He₂³⁺ at a bond length of 0.6 in a trap: a two-sided bound from Temple's inequality, and the terms that raise the lower bound

An electron moves around two fixed nuclei on the z axis: A, of charge 2, at z = −0.3, and B, of charge 2, at z = 0.3. Its distances are a from A, b from B and r from the origin. A harmonic trap of frequency 4 is centred on the origin. E is the ground-state energy. In atomic units, without the constant Coulomb energy between A and B,
  H = −∇²/2 + V, with V = −2/a − 2/b + 8r².
The task is to bound E from both sides, without a basis set. Proved bounds are rounded outwards at each step, starting from unrounded values. The window and the final percentages come from the printed energies, and a number after “at most” is rounded up.

Use the prolate spheroidal coordinates λ = 5(a + b)/3 and μ = 5(a − b)/3, and let p = λ² − μ², so that λ ≥ 1, −1 ≤ μ ≤ 1 and V = 18(−1 + λ² + μ²)/25 − 40λ/(3p). The lowest state is unique and has no nodes, so it is a function of λ and μ that is even in μ. With Δ = ∇²,
  |∇λ|² = 100(λ² − 1)/(9p), |∇μ|² = 100(1 − μ²)/(9p), ∇λ·∇μ = 0, Δλ = 200λ/(9p), Δμ = −200μ/(9p).

Let E₁ be the next level among states of this form, or the start of their continuum if there is none. On these states (H − E)(H − E₁) ≥ 0, as no level lies between. For a trial state with mean ⟨H⟩ < E₁ and variance σ² = ⟨H²⟩ − ⟨H⟩², that gives
  ⟨H⟩ − σ²/(E₁ − ⟨H⟩) ≤ E ≤ ⟨H⟩ (Temple's inequality).
E₁ may be replaced by a proved lower bound that is still above ⟨H⟩, but not by a variational estimate, which is too high. So first bound E₁ from below.

Share the kinetic energy between K = −κ∇²/2 − 2/a − 2/b and L = −η²∇²/2 + 8r², with κ + η² = 1.
Take K first. In every state of this symmetry ⟨1/a⟩ = ⟨1/b⟩, so both nuclei may be put at A. Dropping the condition on parity can then only lower each level. The result is hydrogen-like, with levels −8/(κn²), and among all states with this angular momentum about the axis there is one with n = 1 below those with n = 2. So its two lowest levels are at least K₀ = −8/κ and K₁ = −2/κ.
Now take L. This is an oscillator with frequencies 4η across the axis and 4η along it. So its two lowest levels are at least L₀ = 6η and L₁ = 14η.
By Weyl's inequality, E₁ is at least K₁ + L₀ and at least K₀ + L₁. Scan η from 0 to 0.95 in steps of 0.05. Some of the results, including the best, are:
  η | K₁ + L₀ | K₀ + L₁
  0 | −2.0 | −8.0
  0.3 | −0.4 | −4.6
  0.6 | 0.4 | −4.1
  0.9 | −5.2 | −29.6
The best is η = 0.6, which proves E₁ ≥ 0.4.

So use E₁ ≥ 0.4. Now take ψ = P exp(−S). For any function g,
  H(g exp(−S)) = (Wg + ∇S·∇g − Δg/2) exp(−S), with W = V + ΔS/2 − |∇S|²/2.
The variance is the mean square of Hψ/ψ − ⟨H⟩, the deviation of the local energy. Each round shows how much of it lies in a few regions, but chooses its term by scanning a fixed list of 11 terms for P and 3 for S, with S limited to three terms in all. A constant in a denominator is tried at two values, and the better is used. Terms are ranked by the lower bound that they give. The best term, one of the next four, the one with the lowest ⟨H⟩ and a few drawn at random are shortlisted and optimized more thoroughly, and the best of them is kept. A large variational calculation, which is no part of the proof, is done first to set the regions and the constants, to measure gains and to judge when to stop.
The tables below are only computed. Those of the shortlists use unrounded values, and leave out near-ties with the best. For each state that is kept, P is optimized again after S is rounded, and ⟨H⟩ and σ² are enclosed by quadrature with rigorous error bounds.

Start with S = 1.2λ and P = 1. The local energy is
  W = 0.72(−1 + λ² + μ²) − 8(λ² − 1)/p,
so its mean and variance follow from those of its terms, which are shown rounded:
  term | mean | covariances with the terms so far
  −1 + λ² + μ² | 2.7946 | 8.811
  (λ² − 1)/p | 0.63910 | 0.5103, 0.06573
Then ⟨H⟩ ≈ −3.1007 and σ² ≤ 2.90. Temple's correction is at most 2.90/3.50 ≤ 0.829, which proves −3.930 ≤ E ≤ −3.100.

Round 1. Of four regions, which may overlap, those with the most variance are:
  region | probability | share of σ² | mean deviation there
  min(a, b) < 0.15 | 7% | 10% | −0.1
  λ < 1.1 | 9% | 18% | 2.3
  λ > 2.55 | 11% | 49% | 2.4
With S = αλ, some shortlisted terms for P have these values of ∇S·∇g − Δg/2:
  g = 1/(3 + λ): (100α(1 − λ²)/(3 + λ)² + 100λ/(3 + λ)² + 100(1 − λ²)/(3 + λ)³)/(9p)
  g = λ: (100α(λ² − 1) − 100λ)/(9p)
  g = λ²: (100(1 − 3λ²) + 200α(λ³ − λ))/(9p)
With all the parameters optimized again for each shortlisted term:
  term | its coefficient | ⟨H⟩ | σ² | lower bound
  1/(3 + λ) in P | −2.7 | −3.1966 | 1.10 | −3.502
  λ in P | 1.9 | −3.2013 | 0.992 | −3.477
  λ² in S | 0.12 | −3.2167 | 0.659 | −3.399
  λ² in P | 1.0 | −3.2151 | 0.680 | −3.403
Keep λ² in S. Rounded, S = 0.8λ + 0.12λ² and P = 1.
Then ⟨H⟩ ≈ −3.2177 and σ² ≤ 0.659. Temple's correction is at most 0.659/3.61 ≤ 0.183, which proves −3.401 ≤ E ≤ −3.217.

Round 2. Of four regions, which may overlap, those with the most variance are:
  region | probability | share of σ² | mean deviation there
  min(a, b) < 0.15 | 7% | 55% | −1.2
  λ < 1.1 | 9% | 46% | 0.6
  μ² < 0.005 | 8% | 5% | 0.46
With S = αλ + βλ², some shortlisted terms for P have these values of ∇S·∇g − Δg/2:
  g = μ⁶: 100(7μ⁶ − 5μ⁴)/(3p)
  g = λ³: (300(λ − 2λ³) + 300α(λ⁴ − λ²) + 600β(λ⁵ − λ³))/(9p)
  g = μ⁴: 200(5μ⁴ − 3μ²)/(9p)
  g = λ²μ²: (100(μ² − λ²) + 200α(λ³μ² − λμ²) + 400β(λ⁴μ² − λ²μ²))/(9p)
With all the parameters optimized again for each shortlisted term:
  term | its coefficient | ⟨H⟩ | σ² | lower bound
  μ⁶ in P | 0.037 | −3.226624 | 0.301 | −3.3096
  λ³ in P | −0.0041 | −3.217557 | 0.642 | −3.395
  μ⁴ in P | 0.057 | −3.231294 | 0.166 | −3.2770
  λ²μ² in P | 0.042 | −3.221074 | 0.460 | −3.348
  μ² in S | −0.098 | −3.236003 | 0.00437 | −3.23720
Keep μ² in S. Rounded, S = 0.734λ + 0.1304λ² − 0.098μ² and P = 1.
Then ⟨H⟩ ≈ −3.236004 and σ² ≤ 0.00437. Temple's correction is at most 0.00437/3.63 ≤ 0.00121, which proves −3.23722 ≤ E ≤ −3.23600.

Round 3. Of four regions, which may overlap, those with the most variance are:
  region | probability | share of σ² | mean deviation there
  min(a, b) < 0.15 | 7% | 16% | 0.048
  λ < 1.1 | 8% | 17% | −0.044
  λ > 2.55 | 8% | 40% | 0.01
With S = αλ + βλ² + γμ², some shortlisted terms for P have these values of ∇S·∇g − Δg/2:
  g = 1/(1 + λ): (100α(1 − λ²)/(1 + λ)² + 200β(λ − λ³)/(1 + λ)² + 100λ/(1 + λ)² + 100(1 − λ²)/(1 + λ)³)/(9p)
  g = λ²: (100(1 − 3λ²) + 200α(λ³ − λ) + 400β(λ⁴ − λ²))/(9p)
  g = μ²/λ: (100(4μ² − 1)/λ − 100μ²(λ² − 1)/λ³ + 400γ(μ² − μ⁴)/λ − 100αμ²(λ² − 1)/λ² − 200βμ²(λ² − 1)/λ)/(9p)
  g = μ²: (100(3μ² − 1) + 400γ(μ² − μ⁴))/(9p)
With all the parameters optimized again for each shortlisted term:
  term | its coefficient | ⟨H⟩ | σ² | lower bound
  1/(1 + λ) in P | 0.33 | −3.2361212 | 0.00136 | −3.236494
  λ² in P | 0.042 | −3.2361301 | 0.00101 | −3.236408
  μ²/λ in P | 0.0095 | −3.2360327 | 0.00371 | −3.237054
  μ² in P | no gain (meaning under about 1% of what is left to gain)
Keep λ² in P. Rounded, S = 0.766λ + 0.157λ² − 0.097μ² and P = 1 + 0.0415λ².
Then ⟨H⟩ ≈ −3.2361306 and σ² ≤ 0.00102. Temple's correction is at most 0.00102/3.63 ≤ 2.81×10⁻⁴, which proves −3.236412 ≤ E ≤ −3.236130.
In one more round, the computed lower bound comes within the search's tolerance of the large calculation's E, and the search stops without proving it.

The window is 2.8×10⁻⁴ wide. The large variational calculation gives E ≈ −3.236145 and E₁ ≤ 7.8 (computed). So 95% of the window lies below E, and a better bound on E₁ could cut Temple's correction by at most 68%.